The dipole moment μ_z of NaCN from density matrices under an energy cap

NaCN is linear, in the order Na–C–N along z. It has Na–C = 2.23 Å and C–N = 1.17 Å. Ĥ is the Coulomb Hamiltonian of 10 electrons (14 more are frozen) in 9 orbitals: 6σ² 7σ² 8σ² 2π⁴ of Hartree–Fock (RHF) in cc-pVDZ, and the span of their 4 most occupied MP2 natural virtuals. Its rounded integrals define a finite-basis problem, not the continuum one. Energies are in mEh, with totals counted from E(RHF) = −254.182 Eh. The Fock levels are 6σ −1104 (58% on N), 7σ −525 (62% on N), 8σ −400 (50% on C), 2π −367 (55% on N), 3π 423 (54% on C), 9σ 620 and 10σ 1248 (56% on C). Percentages are uncertified weights of orbitals on atoms and, below, of vectors in excitations i → a of the RHF determinant (only the largest are listed).

ψ is the lowest of 1436 ¹A₁ states (in C₂v), and A is the dipole moment μ_z, Σqz over all charges q, about the centre of nuclear charge (in D). Operators are projected on these states. Enclose ⟨A⟩ in ψ by semidefinite programs over the 570 elements of the one- and two-electron density matrices, given the electron number N, the spin S and an upper bound U on the energy. Bounds are rounded outwards. Widths are taken from the printed bounds; other table entries, intermediate steps and diagnostics use unrounded values.

The one-electron matrix of A has the rounded eigenvalues −10.82, −8.86 (×2), −7.68, −4.85, −3.28 (×2), −2.7, −0.26, and the frozen electrons add 50.09. Filling the unrounded ones from either end with 5 pairs gives A₋ = −32.1 ≤ A ≤ A₊ = 21.4. Shell by shell, RHF gives 50.092 (frozen electrons) − 2×6.767 (6σ) − 2×6.728 (7σ) − 2×4.212 (8σ) − 4×6.427 (2π) ≈ −11.03. Every state has ⟨O†O⟩ ≥ 0 for O ~ aa (D), a†a† (Q) and a†a (G), and ⟨O†O + OO†⟩ ≥ 0 for aaa (T1) and a†aa (T2). For O ~ a†a that keep its spin and spatial symmetry, the eigenstate ψ also obeys 12 Brillouin equations ⟨[Ĥ, O]⟩ = 0 (B) and, being the lowest, stability, ⟨[O†, [Ĥ, O]]⟩ ≥ 0 (St). So ⟨A⟩ lies between the extremes of A over all density matrices that pass these tests and have ⟨Ĥ⟩ ≤ U; no gap is needed. With U = −137.44, from full CI, verified dual solutions give these intervals, whose widths are in units of 0.139, the distance from RHF's −11.030 to the uncertified true −10.891:
conditions | largest block | seconds | energy ≥ | ⟨A⟩ | width
D and occupations ≤ 2 | 21 | 0.36 | −5393 | [−29.7, 11.5] | 300
DQ | 21 | 0.45 | −1043 | [−18.0, 1.8] | 140
DQG | 33 | 1.2 | −157 | [−12.4, −9.3] | 22
DQG + B | 33 | 1.0 | −157 | [−11.27, −10.40] | 6.3
DQG + T1 + T2 | 245 | 34 | −138.31 | [−11.21, −10.56] | 4.7
DQG + T1 + T2 + B | 245 | 35 | −138.31 | [−10.97, −10.80] | 1.2

B removes 72% of the DQG width. It cannot raise the energy bound, since the relaxed set is closed under orbital rotations. T1 and T2 take the distance from that bound to U from 19.56 to 0.87, for which a square-root law predicts a width of 3.1×√(0.87/19.56) ≈ 0.65; it is 0.65. Keeping occupations between 0 and 2, DQG + B gives [−11.4, −10.3] without D, [−11.6, −9.9] without Q and [−15.6, 0.6] without G.

On states of this N and S, with the squares O†O sorted by O's spin, the DQG certificates read, with rounded multipliers, A + 12.4 ⪰ 0.0392(U − Ĥ) + squares, whose mean in ψ includes 67% from singlet G, 15% from triplet G and 8.1% from singlet Q; and −9.3 − A ⪰ 0.0397(U − Ĥ) + squares, whose mean in ψ includes 67% from singlet G, 15% from triplet G and 9.2% from singlet Q. DQG's extreme one-electron density matrices (uncertified) differ most in:
element | of A | at the minimum | in ψ | at the maximum
2π–3π | 2.77 | −0.111 | 0.0005 | 0.113
7σ–9σ | 0.53 | −0.085 | −0.009 | 0.058
8σ–9σ | 0.69 | −0.021 | 0.025 | 0.073
8σ–10σ | 1.7 | −0.023 | −0.0004 | 0.017
The minimum has |⟨[Ĥ, O]⟩| = 260 for the rotation of 2π into 3π, and a violated doublet T2 condition, led by a†(2π) a(2π) a(3π). The maximum has |⟨[Ĥ, O]⟩| = 260 for the rotation of 2π into 3π, and a violated doublet T2 condition, led by a†(2π) a(2π) a(3π).

Looser caps give these intervals, beside the extremes over genuine states under the same cap:
cap U | all ¹A₁ states (uncertified) | DQG | DQG + B | DQG + B + St
none | – | [−32.1, 21.4] | [−26.0, 20.2] | [−18.7, 3.2]
0 (RHF) | [−14.9, −6.8] | [−15.1, −6.5] | [−12.5, −8.9] | [−12.5, −8.9]
−126.7 (CISD) | [−12.0, −9.8] | [−12.7, −9.0] | [−11.4, −10.2] | [−11.4, −10.2]
−137.44 (full CI) | [−10.925, −10.857] | [−12.4, −9.3] | [−11.27, −10.40] | [−11.27, −10.40]

Under the RHF and CISD caps, DQG + B gives a narrower interval than perfect knowledge of which density matrices belong to states would. With no cap, B and St leave 41% of DQG's interval, and B alone 86%. The RHF value, −11.02999, is first excluded by DQG + T1 + T2 + B, and that proves that correlation in this space raises ⟨A⟩ by 0.05 to 0.23 D. ⟨A⟩ is negative, as DQG is the first to prove, so that the N end is the negative one.